Interstitial ordering on the simple cubic lattice, with a hard core, V₇ and V₈′

The infinite simple cubic lattice consists of the integer points (x, y, z), with metric R² = x² + y² + z². Each site has an occupation n = 0 or 1, and H = Σ V nᵢnⱼ, counting each pair once, with couplings labelled by symmetry class. No two particles may form a pair of class 1, 2, 3, 4, 5 or 6. The particles model guest atoms in the tetrahedral holes of an fcc metal, ignoring any lower symmetry of the host.

class | R² | example | pairs per site
1 | 1 | (0,0,0) to (1,0,0) | 3
2 | 2 | (0,0,0) to (1,1,0) | 6
3 | 3 | (0,0,0) to (1,1,1) | 4
4 | 4 | (0,0,0) to (2,0,0) | 3
5 | 5 | (0,0,0) to (2,1,0) | 12
6 | 6 | (0,0,0) to (2,1,1) | 12
7 | 8 | (0,0,0) to (2,2,0) | 6
8′ | 9 | (0,0,0) to (3,0,0) | 3

Bound the least energy per site E₀ at each filling θ from 0 to close packing, for (V₇, V₈′) = (10, 7).

With spatial averages θ = ⟨n⟩ and P = ⟨nᵢnⱼ⟩, the energy per site is E = 6V₇P₇ + 3V₈′P₈′. An inequality that holds in every state of a small cluster can be averaged over all the cluster's symmetry images. That makes it a linear constraint on these moments in any configuration, periodic or not. Below, a, b, c, … are the values on a cluster's sites, in order, and brackets give the classes of their pairs. Coexisting domains of two structures attain the chord between their points (θ, E). Kanamori's method proves a chord to be E₀ by writing E minus the chord as a sum of nonnegative terms.

For (10, 7), E = 60P₇ + 21P₈′. A search of periodic cells suggests these structures, with moments (θ, P₇, P₈′):
I: the empty lattice; (0, 0, 0); E = 0
II: particles only where 6x + 5y − 2z ≡ 0 mod 20 (20-site cell); (1/20, 0, 0); E = 0
III: particles only at (0,0,0), with periods (2,2,0), (2,0,2), (0,2,2) (16-site cell); (1/16, 1/16, 0); E = 15/4

Chord I–II is exact, as E = 60P₇ + 21P₈′ ≥ 0.
On the 22-site cluster a (0,0,0), b (1,0,0), c (2,0,0), d (0,1,0), e (1,1,0), f (2,1,0), g (0,2,0), k (1,2,0), l (0,0,1), m (1,0,1), o (2,0,1), p (0,1,1), r (1,1,1), s (2,1,1), t (0,2,1), u (1,2,1), v (2,2,1), w (1,0,2), β (0,1,2), γ (1,1,2), ζ (2,1,2), η (1,2,2), add these lines, whose means follow the arrows:
  c + g − 2(a + b + d + e + f + k + l + m + o + p + r + s + t + u + v + w + β + γ + ζ + η) → −38θ
  2(bη + dζ + fβ + kw + lv + ot) − 4cg → 8P₇
  2(av + aζ + aη) − (ct + cβ + cη + go + gw + gζ) → 0, in a further class 8, with R² = 9
Over 39 allowed states the least sum is −2, so L₁ = 1 − 19θ + 4P₇ ≥ 0.
On the 22-site cluster a (1,1,−1), b (0,0,0), c (1,0,0), d (2,0,0), e (0,1,0), f (1,1,0), g (2,1,0), k (0,2,0), l (1,2,0), m (2,2,0), o (0,0,1), p (1,0,1), r (2,0,1), s (0,1,1), t (1,1,1), u (2,1,1), v (0,2,1), w (1,2,1), β (2,2,1), γ (1,0,2), ζ (0,1,2), η (1,1,2), add:
  m − 3(a + b + c + d + e + f + g + k + l + o + p + r + s + t + u + v + w + β + η) → −56θ
  3(dk + oβ + rv) − bm → 8P₇
  3aη → 3P₈′
  3(bβ + dv + kr) − mo − 4(mγ + mζ) → 0, in class 8
Over 40 allowed states the least sum is −3, so L₂ = 3 − 56θ + 8P₇ + 3P₈′ ≥ 0.
Chord II–III is not proved: E − (300θ − 95/6) = (40/3)L₁ + (5/6)L₂ + (37/2)P₈′ ≥ 0 falls 5/6 short, at moments (1/18, 1/72, 0) for which no structure was found.
On (0,0,0), (3,0,0), (1,2,0) [ac excluded; bc in class 7; ab in 8′], the integer N = a−b+c has ⟨N⟩ = θ and ⟨N²⟩ = 3θ − 2P₇ − 2P₈′, so N(N−1) ≥ 0 gives L₃ = θ − P₇ − P₈′ ≥ 0.
Also 1/16 − θ = (1/48)L₂ + (1/6)L₃ + (5/48)P₈′, so III is close-packed.

A linear program at fixed θ also bounds E₀, starting from the range that the one-site moment leaves each term alone (Fréchet's inequalities). The table gives its bound at the θ of II and III as larger clusters are admitted, and the worst gap there, relative to |E| = 15/4 of III.

θ | 1/20 | 1/16 | gap
each term alone (Fréchet) | 0 | 0 | 100%
plus L on ≤ 3 sites | 0 | 0 | 100%
plus L on ≤ 22 sites | 0 | 15/4 | 0

The searches whose results were kept took 2 s, with candidate clusters and inequalities already listed.